A donor off centre in a square quantum well in a magnetic field

An electron between hard walls at z = 0 and 0.75 has H = ½(p + A)² − 1/r, with r measured from z = 0.1875 on the axis, and A = 2.5(−y, x), in effective atomic units. In the continuum, enclose E, the lowest level with L_z = 0, measured from (8/9)π² + 2.5.

Bounds are rounded outwards (lower ones down, upper ones up), with the costs Δ rounded down, and θ and the lowest K up. Percentages come from the printed bounds, and the one after “at most” is rounded up.

With ρ the distance in the plane, 1/r ≤ 1/ρ, and dropping the diamagnetic term gives the two-dimensional level n = 1/2, E ≥ −2 − 2.5, the last term being B(L_z − 1)/2.

Subband n is sin(nπz/0.75). The next six subbands, 2, 3, 4, 5, 6 and 7, cost 3, 8, 15, 24, 35 and 48 times (8/9)π² more than the lowest, or at least Δ = 26.3, 70.1, 131, 210, 307 and 421. Hydrogen's ground state and the diamagnetic inequality give ⟨1/r⟩ ≤ √(2⟨K⟩) for the whole kinetic energy K. The ratio of that bound to K's excess over the threshold falls as K grows. So in the higher subbands it is greatest at their lowest K, about 37.6, where it's √75.2/26.3 ≤ θ = 0.33. So 0.67Δ is left after the attraction. Let V(ρ) be the elements of 1/r from the lowest subband, with V₁ the diagonal one. Keeping that subband alone, the planar well of depth V₁ bounds E from above. Completing a square with each higher subband's remaining cost gives the deeper well W = V₁ + ΣV²/(0.67Δ), which bounds it from below. The table shows three of the V. Its W sums five, unrounded, and charges the rest of the variance to the sixth Δ.
ρ | 1/ρ | V₁ | V to 2 | V to 3 | V to 4 | variance of 1/r | W | 0.82/ρ − 0.23 + 3.125ρ²
0.03 | 33.3 | 8.52 | 6.0 | 2.3 | −0.87 | 60 | 10.8 | 27.1
0.05 | 20.0 | 7.17 | 4.3 | 1.2 | −0.72 | 25 | 8.29 | 16.2
0.07 | 14.3 | 6.28 | 3.3 | 0.69 | −0.59 | 13 | 6.92 | 11.5
0.1 | 10.0 | 5.36 | 2.3 | 0.27 | −0.42 | 5.9 | 5.67 | 8.00
0.2 | 5.00 | 3.65 | 0.91 | −0.077 | −0.13 | 0.86 | 3.70 | 4.00
0.3 | 3.33 | 2.76 | 0.44 | −0.086 | −0.041 | 0.20 | 2.77 | 2.78
0.5 | 2.00 | 1.83 | 0.14 | −0.044 | −0.0029 | 0.022 | 1.84 | 2.19
0.8 | 1.25 | 1.20 | 0.042 | −0.016 | 0.0013 | 0.0020 | 1.20 | 2.80
1 | 1.00 | 0.975 | 0.023 | −0.0088 | 0.0010 | 6.0e-4 | 0.975 | 3.72
The last column is proved to exceed W, so E ≥ −2.5 + 0.23 − 0.82²/(2·0.5²) ≥ −3.62. The mean squared separation along z is 0.5625·(7/48 − 0.5/π²) ≈ 0.0535, so far out V₁ ≈ 1/ρ − 0.0268/ρ³.

Fine staircases put V₁'s level between −2.2750 and −2.2662, so E ≤ −2.2662. All the V² add up to the variance of 1/r in the lowest subband, so W's sum can stop after a few terms, with the remainder charged to the next Δ:
terms | next Δ | lower | gap/binding | seconds
0 | 26.3 | −2.3721 | 4.7% | 0.4
1 | 70.1 | −2.3493 | 3.7% | 0.4
2 | 131 | −2.3439 | 3.4% | 0.4
3 | 210 | −2.3418 | 3.3% | 0.4
5 | 421 | −2.3405 | 3.3% | 0.4
So one subband misses at most 3.3% of the binding energy, which is taken at the upper bound. The staircases' own error is 12% of the last gap.

The one-subband state has ⟨ρ⟩ ≈ 0.469 and ⟨V₁⟩ ≈ 2.44, and ⟨V²⟩/Δ is 1.0/26.3 ≈ 0.038 for 2, 0.087/70.1 ≈ 0.0012 for 3, 0.025/131 ≈ 1.9e-4 for 4, 0.11/210 ≈ 5.2e-4 for 5 and 0.10/307 ≈ 3.3e-4 for 6 (uncertified).

Scaling the whole geometry, with each E measured from its own subband:
width | θ | lower | upper | gap/binding
0.225 | 0.097 | −3.0076 | −2.9966 | 0.37%
0.45 | 0.2 | −2.6388 | −2.6086 | 1.2%
0.6 | 0.27 | −2.4700 | −2.4205 | 2.0%
0.75 | 0.33 | −2.3405 | −2.2662 | 3.3%
0.9 | 0.41 | −2.247 | −2.135 | 5.2%